# A lower bound from local energies: 5 electrons in 4 orbitals of CH₃O···H···SiH₃ with H1 1.01 Å from O and 2.16 Å from Si

The reacting complex CH₃O···H···SiH₃, with H1 1.01 Å from O and 2.16 Å from Si, in a straight line. We keep 5 electrons in 4 atom-centred combinations of ROHF/cc-pVDZ orbitals of the doublet, and freeze the other 30. They are 1 = s(H1), 2 = sp(O→H1), 3 = p(O), 4 = sp(Si). Only the Coulomb integrals (pp|qq) and the larger exchange integrals (pq|pq) are kept, and the mean field of the others is included in h.

H = Σ h_pq E_pq + ½ Σ (pq|rs) (E_pq E_rs − δ_qr E_ps), where E_pq = a†_p↑ a_q↑ + a†_p↓ a_q↓. It is defined by these rounded integrals, in units of 10 millihartree, with h_pq = h_qp and (pq|rs) = (qp|rs) = (rs|pq). Any others are zero.
h11 = −211, h22 = −315, h33 = −272, h44 = −123, h12 = −43, h14 = −18, h24 = 4
(11|11) = 82, (11|22) = 55, (11|33) = 43, (11|44) = 32, (22|22) = 104, (22|33) = 76, (22|44) = 22, (33|33) = 76, (33|44) = 20, (44|44) = 44
(23|23) = 7

Proved bounds are rounded outwards, and the gaps between them come from the printed numbers. Means, estimates and other approximate numbers below are rounded one at a time, so a list of them can miss its exact total in the last digit, and one that shows as zero may just be small. The bounds and gains that are used to compare choices come from unrounded coefficients, so a proof with rounded ones can differ from them. Choices that are combined are tuned again together, so their gains do not simply add.

The aim is to bound the lowest energy E with three up and two down electrons from below, using only a guess at the sizes of the ground state's amplitudes.

## A trial state

For an upper bound use a Gutzwiller state ψ. Start from the determinant with these molecular orbitals, given as unnormalized combinations of orbitals 1 to 4:
two electrons in each of (3, 5, 0, 1) and (0, 0, 1, 0)
one up electron in (1, −1, 0, 5)
Expand it in occupations of the original orbitals, and multiply each term by g_p for every doubly occupied p, with g = (1, 0.7, 1, 0.6).
Let z1 be the number of electrons in orbital 1 minus one, m1 its up electrons minus its down electrons, and so on. Summing exactly over the determinants of ψ gives, after rounding,
⟨z⟩ ≈ (−0.27, 0.32, 1.00, −0.05)
⟨z²⟩ ≈ (0.48, 0.48, 1.00, 0.07)
The off-diagonal elements of h contribute −87.64 to its energy and the rest of H −730.68, both rounded up, so E ≤ −818.32.

## One square for each pair of determinants

Choose any positive number u_I for each determinant I. If H connects I and J by the element t, take the vector v = u_J |I⟩ ± u_I |J⟩, with the sign of t. The nonnegative operator |t| v v†/(u_I u_J) has that same element, and has |t| u_J/u_I and |t| u_I/u_J on its diagonal. Subtracting one of these for every such pair leaves a diagonal operator, with the values
e_I = H_II − Σ_J |H_IJ| u_J/u_I, summed over J ≠ I.
So E is at least the lowest of these local energies, which is Barta's inequality. The off-diagonal elements of H are the h_pq, for an electron that moves between p and q, and the exchange integrals (pq|pq), for two opposite spins that change places or a pair that moves. Measure the local energies from −743, the lowest H_II, and write a determinant by what each orbital holds.

Taking every u = 1 gives Gershgorin's bound.

The lowest local energies are those of these determinants, and of any with the same sum:
|022↑⟩: 0 − 2·43 − 18 − 4 = −108
|↓↑2↑⟩: 6 − 2·43 − 2·18 = −116
|02↑2⟩: 16 − 2·43 − 2·18 = −106
So E ≥ −743 − 116 = −859. The mean local energy, weighted by u², is about −25.00.
That mean is the energy of u itself when the signs are ignored, so no choice of u can give a bound above it.

## Improving the guess

Raising u for a determinant raises its own local energy and lowers its neighbours'. So u should grow where the local energy is lowest. Take u to be a product of factors g^f, like a Jastrow factor, where each f is a simple function of the occupations. These are the families to try:
- each orbital's charge: z1, z2, z3, z4
- Gutzwiller factors: z1², z2², z3², z4²
- each orbital's spin: m1, m2, m3, m4
- spins across the strong hops: m1 m2, m1 m4
- charges across the strong hops: z1 z2, z1 z4
- both ends of a strong hop charged: z1² z2², z1² z4²
- other pairs of charges: z1 z3, z2 z3, z2 z4, z3 z4
- other coupled spins: m2 m3, m2 m4
A family is promising if it accounts for much of the variation in the local energy. So each round shows the share of its variance, weighted by u², that a least-squares fit gains from the family. But the bound depends only on the lowest local energies, so a family helps only if it tells those determinants from their neighbours. The last column is the lowest local energy with that family added, when all the g are tuned to make it highest (computed, not proved). We take the best by that column, for up to four rounds. After each choice we tune the g with a preference for values near 1, round them, and then adjust them in steps of 0.01 to raise the bound. That preference, as well as the rounding, can leave the bound below the value in the table.

## Round 1

| family | share of the variance | lowest local energy |
| --- | --- | --- |
| each orbital's charge | 69% | −116.0 |
| Gutzwiller factors | 22% | −111.1 |
| each orbital's spin | 6% | −106.4 |
| spins across the strong hops | 20% | −106.7 |
| charges across the strong hops | 36% | −112.3 |
| both ends of a strong hop charged | 8% | −112.3 |
| other pairs of charges | 58% | −116.0 |
| other coupled spins | 2% | −108.2 |

Take each orbital's spin. Tuning, rounding and adjusting the g gives
u = 0.94^(m1) · 1.02^(m2) · 1.04^(m4)

The lowest local energies are those of these determinants, and of any with the same sum, where the ratios are shown rounded:
|022↑⟩: 0 − 43·1.0851 − 43·0.9216 − 18·0.9038 − 4·0.9808 ≈ −106.48
|↓↑2↑⟩: 6 − 86·0.9216 − 36·0.9038 ≈ −105.79
|02↑2⟩: 16 − 43·1.0851 − 43·0.9216 − 18·1.1064 − 18·0.9038 ≈ −106.47
So E ≥ −743 − 106.48 = −849.48. The mean local energy, weighted by u², is about −25.66.

## Round 2

| family | share of the variance | lowest local energy |
| --- | --- | --- |
| each orbital's charge | 73% | −96.1 |
| Gutzwiller factors | 25% | −101.6 |
| spins across the strong hops | 20% | −103.1 |
| charges across the strong hops | 35% | −100.0 |
| both ends of a strong hop charged | 10% | −100.3 |
| other pairs of charges | 57% | −97.1 |
| other coupled spins | 5% | −106.0 |

Take each orbital's charge. Tuning, rounding and adjusting the g gives
u = 0.84^(m1) · 0.93^(m2) · 1.3^(m4) · 0.94^(z1) · 1.11^(z2) · 1.01^(z4)

The lowest local energies are those of these determinants, and of any with the same sum, where the ratios are shown rounded:
|↑2↑↓⟩: 5 − 43·0.9376 − 18·1.6629 − 18·1.4404 − 4·1.2719 ≈ −96.26
|↑↓2↑⟩: 6 − 43·1.307 − 43·0.938 − 4·0.786 − 4·0.651 ≈ −96.28
|↓↑2↑⟩: 6 − 43·1.06658 − 43·0.76489 − 18·0.69427 − 18·0.60137 ≈ −96.07
So E ≥ −743 − 96.29 = −839.29. The mean local energy, weighted by u², is about −34.79.

## Round 3

| family | share of the variance | lowest local energy |
| --- | --- | --- |
| Gutzwiller factors | 9% | −84.7 |
| spins across the strong hops | 7% | −83.6 |
| charges across the strong hops | 1% | −87.6 |
| both ends of a strong hop charged | 5% | −86.2 |
| other pairs of charges | 15% | −91.7 |
| other coupled spins | 1% | −92.3 |

Take spins across the strong hops. Tuning, rounding and adjusting the g gives
u = 0.87^(m1) · 0.9^(m2) · 1.26^(m4) · 0.62^(z1) · 0.89^(z2) · 1.93^(z3) · 0.91^(z4) · 0.83^(m1 m2) · 0.94^(m1 m4)

The lowest local energies are those of these determinants, and of any with the same sum, where the ratios are shown rounded:
|↓↑2↑⟩: 6 − 43·1.0826 − 43·0.5254 − 18·0.7907 − 18·0.3670 ≈ −83.98
|02↑2⟩: 16 − 43·0.8683 − 43·0.8113 − 18·1.0497 − 18·0.5005 ≈ −84.13
|202↑⟩: 88 − 43·1.9033 − 43·1.5715 − 18·1.0134 − 4·0.6986 − 7·0.2127 ≈ −83.94
So E ≥ −743 − 84.13 = −827.13. The mean local energy, weighted by u², is about −64.49.

## Round 4

| family | share of the variance | lowest local energy |
| --- | --- | --- |
| Gutzwiller factors | 15% | −81.0 |
| charges across the strong hops | 18% | −80.8 |
| both ends of a strong hop charged | 6% | −80.8 |
| other pairs of charges | 31% | −77.5 |
| other coupled spins | 2% | −83.1 |

Take other pairs of charges. Tuning, rounding and adjusting the g gives
u = 0.88^(m1) · 0.69^(m2) · 1.65^(m4) · 0.78^(z1) · 0.93^(z2) · 1.8^(z3) · 0.76^(z4) · 0.82^(m1 m2) · 0.74^(m1 m4) · 1.12^(z1 z3) · 1.39^(z2 z3) · 1.61^(z2 z4) · 1.14^(z3 z4)

The lowest local energies are those of these determinants, and of any with the same sum, where the ratios are shown rounded:
|022↑⟩: 0 − 43·0.873 − 43·0.778 − 18·0.334 − 4·0.280 ≈ −78.13
|↑2↑↓⟩: 5 − 18·2.1766 − 43·0.4866 − 18·0.8845 − 4·1.7635 ≈ −78.08
|↑220⟩: 24 − 18·2.994 − 43·0.853 − 4·2.329 − 4·0.500 ≈ −77.89
So E ≥ −743 − 78.13 = −821.13. The mean local energy, weighted by u², is about −68.17.

## Where the slack is

The bound is about 2.81 below the upper bound. In ψ the squares account for 2.17 of that, and local energies above the lowest for 0.64. A perfect u would give about −820.29 (computed, not proved), which is the lowest energy if every off-diagonal element of H is made negative. The rest of the way to E is the price of ignoring the signs, which can't all be favourable around every loop of moves.

## Result

So −821.13 ≤ E ≤ −818.32 is proved for this Hamiltonian. The window is 2.81 wide (about 28 millihartree). Diagonalizing in floating point gives E ≈ −818.40, which isn't part of the proof.

# The same method for 5 electrons in 4 orbitals of CH₃O···H···SiH₃ with H1 1.19 Å from O and 1.69 Å from Si

The reacting complex CH₃O···H···SiH₃, with H1 1.19 Å from O and 1.69 Å from Si, in a straight line. Its heavy atoms lie in the xy plane. We keep 5 electrons in 4 atom-centred combinations of ROHF/cc-pVDZ orbitals of the doublet, and freeze the other 30. They are 1 = s(H1), 2 = sp(O), 3 = sp(Si), 4 = p(O). Only the Coulomb integrals (pp|qq) and the larger exchange integrals (pq|pq) are kept, and the mean field of the others is included in h. Off-diagonal elements of h that are smaller than 30 millihartree are dropped.

H = Σ h_pq E_pq + ½ Σ (pq|rs) (E_pq E_rs − δ_qr E_ps), where E_pq = a†_p↑ a_q↑ + a†_p↓ a_q↓. It is defined by these rounded integrals, in units of 10 millihartree, with h_pq = h_qp and (pq|rs) = (qp|rs) = (rs|pq). Any others are zero.
h11 = −205, h22 = −286, h33 = −130, h44 = −267, h12 = −29, h13 = −27
(11|11) = 85, (11|22) = 47, (11|33) = 38, (11|44) = 39, (22|22) = 88, (22|33) = 24, (22|44) = 72, (33|33) = 44, (33|44) = 22, (44|44) = 76
(24|24) = 5

The aim is to bound the lowest energy E with three up and two down electrons from below, using only a guess at the sizes of the ground state's amplitudes.

## A trial state

For an upper bound use a Gutzwiller state ψ. Start from the determinant with these molecular orbitals, given as unnormalized combinations of orbitals 1 to 4:
two electrons in each of (7, 10, 5, 0) and (0, 0, 0, 1)
one up electron in (3, −8, 10, 0)
Expand it in occupations of the original orbitals, and multiply each term by g_p for every doubly occupied p, with g = (1, 0.6, 0.7, 1).
Summing exactly over the determinants of ψ gives, after rounding,
⟨z⟩ ≈ (−0.14, 0.25, −0.11, 1.00)
⟨z²⟩ ≈ (0.45, 0.36, 0.28, 1.00)
The off-diagonal elements of h contribute −75.68 to its energy and the rest of H −697.23, both rounded up, so E ≤ −772.91.

## One square for each pair of determinants

The off-diagonal elements of H are the h_pq, for an electron that moves between p and q, and the exchange integrals (pq|pq), for two opposite spins that change places or a pair that moves. Measure the local energies from −709, the lowest H_II, and write a determinant by what each orbital holds.

Taking every u = 1 gives Gershgorin's bound.

The lowest local energies are those of these determinants, and of any with the same sum:
|↓↑↑2⟩: 0 − 2·29 − 2·27 = −112
|↑2↓↑⟩: 3 − 2·27 − 29 = −80
|022↑⟩: 21 − 2·29 − 2·27 = −91
So E ≥ −709 − 112 = −821. The mean local energy, weighted by u², is about −18.63.

## Improving the guess

Take u to be a product of factors g^f, like a Jastrow factor, where each f is a simple function of the occupations. These are the families to try:
- each orbital's charge: z1, z2, z3, z4
- Gutzwiller factors: z1², z2², z3², z4²
- each orbital's spin: m1, m2, m3, m4
- spins across the strong hops: m1 m2, m1 m3
- charges across the strong hops: z1 z2, z1 z3
- both ends of a strong hop charged: z1² z2², z1² z3²
- other pairs of charges: z1 z4, z2 z3, z2 z4, z3 z4
- other coupled spins: m2 m4
The last column is the lowest local energy with that family added, when all the g are tuned to make it highest (computed, not proved).

## Round 1

| family | share of the variance | lowest local energy |
| --- | --- | --- |
| each orbital's charge | 72% | −112.0 |
| Gutzwiller factors | 20% | −102.0 |
| each orbital's spin | 2% | −93.7 |
| spins across the strong hops | 17% | −98.4 |
| charges across the strong hops | 44% | −105.4 |
| both ends of a strong hop charged | 6% | −105.4 |
| other pairs of charges | 52% | −112.0 |
| other coupled spins | 1% | −112.0 |

Take each orbital's spin. Tuning, rounding and adjusting the g gives
u = 0.89^(m1) · 1.2^(m2) · 0.95^(m3)

The lowest local energies are those of these determinants, and of any with the same sum, where the ratios are shown rounded:
|↓↑↑2⟩: 0 − 54·0.9368 − 58·0.7417 ≈ −93.61
|↑2↓↑⟩: 3 − 54·1.0674 − 29·1.3483 ≈ −93.74
|022↑⟩: 21 − 29·1.348 − 27·1.067 − 27·0.937 − 29·0.742 ≈ −93.72
So E ≥ −709 − 93.75 = −802.75. The mean local energy, weighted by u², is about −17.09.

## Round 2

| family | share of the variance | lowest local energy |
| --- | --- | --- |
| each orbital's charge | 77% | −89.2 |
| Gutzwiller factors | 24% | −88.5 |
| spins across the strong hops | 22% | −92.1 |
| charges across the strong hops | 44% | −91.3 |
| both ends of a strong hop charged | 9% | −93.6 |
| other pairs of charges | 54% | −93.5 |
| other coupled spins | 0% | −91.0 |

Take Gutzwiller factors. Tuning, rounding and adjusting the g gives
u = 0.81^(m1) · 1.08^(m2) · 1.12^(m3) · 0.68^(z1²) · 1.67^(z2²) · 1.48^(z3²)

The lowest local energies are those of these determinants, and of any with the same sum, where the ratios are shown rounded:
|↓↑↑2⟩: 0 − 58·0.85170 − 54·0.72784 ≈ −88.70
|02↑2⟩: 7 − 27·1.5741 − 29·1.1741 − 29·0.6604 ≈ −88.70
|022↑⟩: 21 − 27·1.374 − 29·1.174 − 27·0.719 − 29·0.660 ≈ −88.70
So E ≥ −709 − 88.71 = −797.71. The mean local energy, weighted by u², is about −15.29.

## Round 3

| family | share of the variance | lowest local energy |
| --- | --- | --- |
| each orbital's charge | 55% | −78.1 |
| spins across the strong hops | 1% | −84.3 |
| charges across the strong hops | 63% | −72.2 |
| both ends of a strong hop charged | 1% | −76.2 |
| other pairs of charges | 48% | −72.2 |
| other coupled spins | 0% | −86.9 |

Take other pairs of charges. Tuning, rounding and adjusting the g gives
u = 0.85^(m1) · 1.19^(m2) · 0.99^(m3) · 0.69^(z1²) · 1.24^(z2²) · 1.11^(z3²) · 0.92^(z1 z4) · 1.54^(z2 z3) · 1.22^(z2 z4) · 0.89^(z3 z4)

The lowest local energies are those of these determinants, and of any with the same sum, where the ratios are shown rounded:
|↓↑↑2⟩: 0 − 29·0.8104 − 27·0.6798 − 27·0.6361 − 29·0.4609 ≈ −72.40
|↑↓↑2⟩: 0 − 29·1.5884 − 29·0.9033 ≈ −72.26
|↑2↓↑⟩: 3 − 27·1.374 − 29·0.779 − 27·0.579 ≈ −72.32
So E ≥ −709 − 72.4 = −781.4. The mean local energy, weighted by u², is about −23.28.

## Round 4

| family | share of the variance | lowest local energy |
| --- | --- | --- |
| each orbital's charge | 10% | −66.0 |
| spins across the strong hops | 2% | −66.1 |
| charges across the strong hops | 10% | −66.0 |
| both ends of a strong hop charged | 0% | −67.4 |
| other coupled spins | 0% | −69.8 |

Take each orbital's charge. Tuning, rounding and adjusting the g gives
u = 0.72^(m1) · 1.01^(m2) · 0.86^(m3) · 1.58^(m4) · 0.86^(z1²) · 0.87^(z2²) · 0.84^(z3²) · 1.31^(z1 z4) · 1.33^(z2 z3) · 0.97^(z2 z4) · 1.23^(z3 z4) · 0.68^(z1) · 1.35^(z2) · 0.69^(z3) · 1.6^(z4)

The lowest local energies are those of these determinants, and of any with the same sum, where the ratios are shown rounded:
|0↑22⟩: 24 − 27·1.7355 − 27·1.2164 − 29·0.3689 ≈ −66.40
|2↑02⟩: 29 − 27·1.5753 − 27·1.1042 − 29·0.7971 ≈ −66.46
|20↑2⟩: 72 − 29·2.75611 − 29·1.40061 − 27·0.58578 − 5·0.41484 ≈ −66.44
So E ≥ −709 − 66.47 = −775.47. The mean local energy, weighted by u², is about −53.33.

## Where the slack is

The bound is about 2.56 below the upper bound. In ψ the squares account for 0.97 of that, and local energies above the lowest for 1.59. A perfect u would give about −773.01 (computed, not proved), which is the lowest energy if every off-diagonal element of H is made negative. That is E itself, to these digits, so the fermions' signs cost nothing here.

## Result

So −775.47 ≤ E ≤ −772.91 is proved for this Hamiltonian. The window is 2.56 wide (about 26 millihartree). Diagonalizing in floating point gives E ≈ −773.01, which isn't part of the proof.

# The same method for 5 electrons in 4 orbitals of CH₃O···H···SiH₃ with H1 2.25 Å from O and 1.47 Å from Si

The reacting complex CH₃O···H···SiH₃, with H1 2.25 Å from O and 1.47 Å from Si, in a straight line. Its heavy atoms lie in the xy plane. We keep 5 electrons in 4 atom-centred combinations of ROHF/cc-pVDZ orbitals of the doublet, and freeze the other 30. They are 1 = s(H1), 2 = sp(Si→H1), 3 = pz(O), 4 = p(O). Only the Coulomb integrals (pp|qq) and the larger exchange integrals (pq|pq) are kept, and the mean field of the others is included in h. Off-diagonal elements of h that are smaller than 30 millihartree are dropped.

H = Σ h_pq E_pq + ½ Σ (pq|rs) (E_pq E_rs − δ_qr E_ps), where E_pq = a†_p↑ a_q↑ + a†_p↓ a_q↓. It is defined by these rounded integrals, in units of 10 millihartree, with h_pq = h_qp and (pq|rs) = (qp|rs) = (rs|pq). Any others are zero.
h11 = −161, h22 = −112, h33 = −237, h44 = −237, h12 = −28, h14 = −5
(11|11) = 79, (11|22) = 39, (11|33) = 23, (11|44) = 24, (22|22) = 46, (22|33) = 16, (22|44) = 16, (33|33) = 78, (33|44) = 70, (44|44) = 78
(34|34) = 4

The aim is to bound the lowest energy E with three up and two down electrons from below, using only a guess at the sizes of the ground state's amplitudes.

## A trial state

For an upper bound use a Gutzwiller state ψ. Start from the determinant with these molecular orbitals, given as unnormalized combinations of orbitals 1 to 4:
two electrons in each of (10, 9, 0, 1) and (0, 0, 1, 0)
one up electron in (−1, −2, 0, 20)
Expand it in occupations of the original orbitals, and multiply each term by g_p for every doubly occupied p, with g = (0.85, 0.8, 1, 0.8).
Summing exactly over the determinants of ψ gives, after rounding,
⟨z⟩ ≈ (0.11, −0.11, 1.00, 0.00)
⟨z²⟩ ≈ (0.41, 0.41, 1.00, 0.01)
The off-diagonal elements of h contribute −55.25 to its energy and the rest of H −604.23, both rounded up, so E ≤ −659.48.

## One square for each pair of determinants

The off-diagonal elements of H are the h_pq, for an electron that moves between p and q, and the exchange integrals (pq|pq), for two opposite spins that change places or a pair that moves. Measure the local energies from −613, the lowest H_II, and write a determinant by what each orbital holds.

Taking every u = 1 gives Gershgorin's bound.

The lowest local energies are those of these determinants, and of any with the same sum:
|↓↑2↑⟩: 0 − 2·28 − 2·5 = −66
|↑↓2↑⟩: 0 − 2·28 = −56
|↑↓↑2⟩: 1 − 2·28 − 5 = −60
So E ≥ −613 − 66 = −679. The mean local energy, weighted by u², is about 8.46.

## Improving the guess

Take u to be a product of factors g^f, like a Jastrow factor, where each f is a simple function of the occupations. These are the families to try:
- each orbital's charge: z1, z2, z3, z4
- Gutzwiller factors: z1², z2², z3², z4²
- each orbital's spin: m1, m2, m3, m4
- spins across the strong hops: m1 m2
- charges across the strong hops: z1 z2
- both ends of a strong hop charged: z1² z2²
- other pairs of charges: z1 z3, z1 z4, z2 z3, z3 z4
- other coupled spins: m1 m4, m3 m4
The last column is the lowest local energy with that family added, when all the g are tuned to make it highest (computed, not proved).

## Round 1

| family | share of the variance | lowest local energy |
| --- | --- | --- |
| each orbital's charge | 59% | −66.0 |
| Gutzwiller factors | 20% | −54.3 |
| each orbital's spin | 0% | −62.6 |
| spins across the strong hops | 11% | −56.9 |
| charges across the strong hops | 52% | −58.1 |
| both ends of a strong hop charged | 7% | −58.1 |
| other pairs of charges | 38% | −63.2 |
| other coupled spins | 0% | −60.8 |

Take Gutzwiller factors. Tuning, rounding and adjusting the g gives
u = 0.62^(z1²) · 1.45^(z2²) · 0.62^(z4²)

The lowest local energies are those of these determinants, and of any with the same sum, where the ratios are shown rounded:
|↑↓↑2⟩: 1 − 56·0.899 − 5·1.000 ≈ −54.34
|202↑⟩: 13 − 56·1.1123 − 5·1.0000 ≈ −54.29
|02↑2⟩: 34 − 56·1.11235 − 10·2.60146 ≈ −54.31
So E ≥ −613 − 54.35 = −667.35. The mean local energy, weighted by u², is about 14.19.

## Round 2

| family | share of the variance | lowest local energy |
| --- | --- | --- |
| each orbital's charge | 46% | −51.8 |
| each orbital's spin | 2% | −53.8 |
| spins across the strong hops | 4% | −51.7 |
| charges across the strong hops | 64% | −51.8 |
| both ends of a strong hop charged | 1% | −50.9 |
| other pairs of charges | 36% | −52.1 |
| other coupled spins | 0% | −54.3 |

Take both ends of a strong hop charged. Tuning, rounding and adjusting the g gives
u = 0.34^(z1²) · 0.53^(z2²) · 0.57^(z4²) · 4.93^(z1² z2²)

The lowest local energies are those of these determinants, and of any with the same sum, where the ratios are shown rounded:
|↓↑2↑⟩: 0 − 56·0.8884 − 10·0.1938 ≈ −51.69
|↑↓↑2⟩: 1 − 56·0.8884 − 5·0.5965 ≈ −51.73
|202↑⟩: 13 − 56·1.12564 − 5·0.34005 ≈ −51.74
So E ≥ −613 − 51.74 = −664.74. The mean local energy, weighted by u², is about −0.11.

## Round 3

| family | share of the variance | lowest local energy |
| --- | --- | --- |
| each orbital's charge | 70% | −47.2 |
| each orbital's spin | 4% | −50.5 |
| spins across the strong hops | 4% | −50.5 |
| charges across the strong hops | 75% | −50.9 |
| other pairs of charges | 58% | −47.1 |
| other coupled spins | 0% | −50.5 |

Take other pairs of charges. Tuning, rounding and adjusting the g gives
u = 0.34^(z1²) · 0.35^(z2²) · 0.65^(z4²) · 6.85^(z1² z2²) · 1.07^(z1 z3) · 1.09^(z1 z4) · 0.93^(z2 z3) · 1.07^(z3 z4)

The lowest local energies are those of these determinants, and of any with the same sum, where the ratios are shown rounded:
|↓↑2↑⟩: 0 − 28·0.9379 − 28·0.7085 − 10·0.2028 ≈ −48.13
|202↑⟩: 13 − 56·1.0663 − 5·0.2791 ≈ −48.11
|02↑2⟩: 34 − 56·1.3372 − 10·0.7200 ≈ −48.08
So E ≥ −613 − 48.13 = −661.13. The mean local energy, weighted by u², is about −5.87.

## Round 4

| family | share of the variance | lowest local energy |
| --- | --- | --- |
| each orbital's charge | 20% | −47.1 |
| each orbital's spin | 4% | −46.6 |
| spins across the strong hops | 5% | −46.7 |
| charges across the strong hops | 20% | −47.1 |
| other coupled spins | 1% | −46.7 |

Take each orbital's spin. Tuning, rounding and adjusting the g gives
u = 0.32^(z1²) · 0.49^(z2²) · 1.15^(z4²) · 5.21^(z1² z2²) · 1.08^(z1 z3) · 1.09^(z1 z4) · 0.93^(z2 z3) · 1.01^(z3 z4) · 0.83^(m1) · 0.84^(m2) · 1.44^(m4)

The lowest local energies are those of these determinants, and of any with the same sum, where the ratios are shown rounded:
|↑↓↑2⟩: 1 − 28·0.9012 − 28·0.7585 − 5·0.4828 ≈ −47.89
|202↑⟩: 13 − 28·1.0668 − 28·1.0415 − 5·0.3718 ≈ −47.89
|20↑2⟩: 15 − 28·1.13656 − 28·1.10966 ≈ −47.89
So E ≥ −613 − 47.9 = −660.9. The mean local energy, weighted by u², is about −6.25.

## Where the slack is

The bound is about 1.42 below the upper bound. In ψ the squares account for 0.82 of that, and local energies above the lowest for 0.59. Rounding accounts for the remaining 0.01. A perfect u would give about −659.50 (computed, not proved), which is the lowest energy if every off-diagonal element of H is made negative. That is E itself, to these digits, so the fermions' signs cost nothing here.

## Result

So −660.90 ≤ E ≤ −659.48 is proved for this Hamiltonian. The window is 1.42 wide (about 14 millihartree). Diagonalizing in floating point gives E ≈ −659.50, which isn't part of the proof.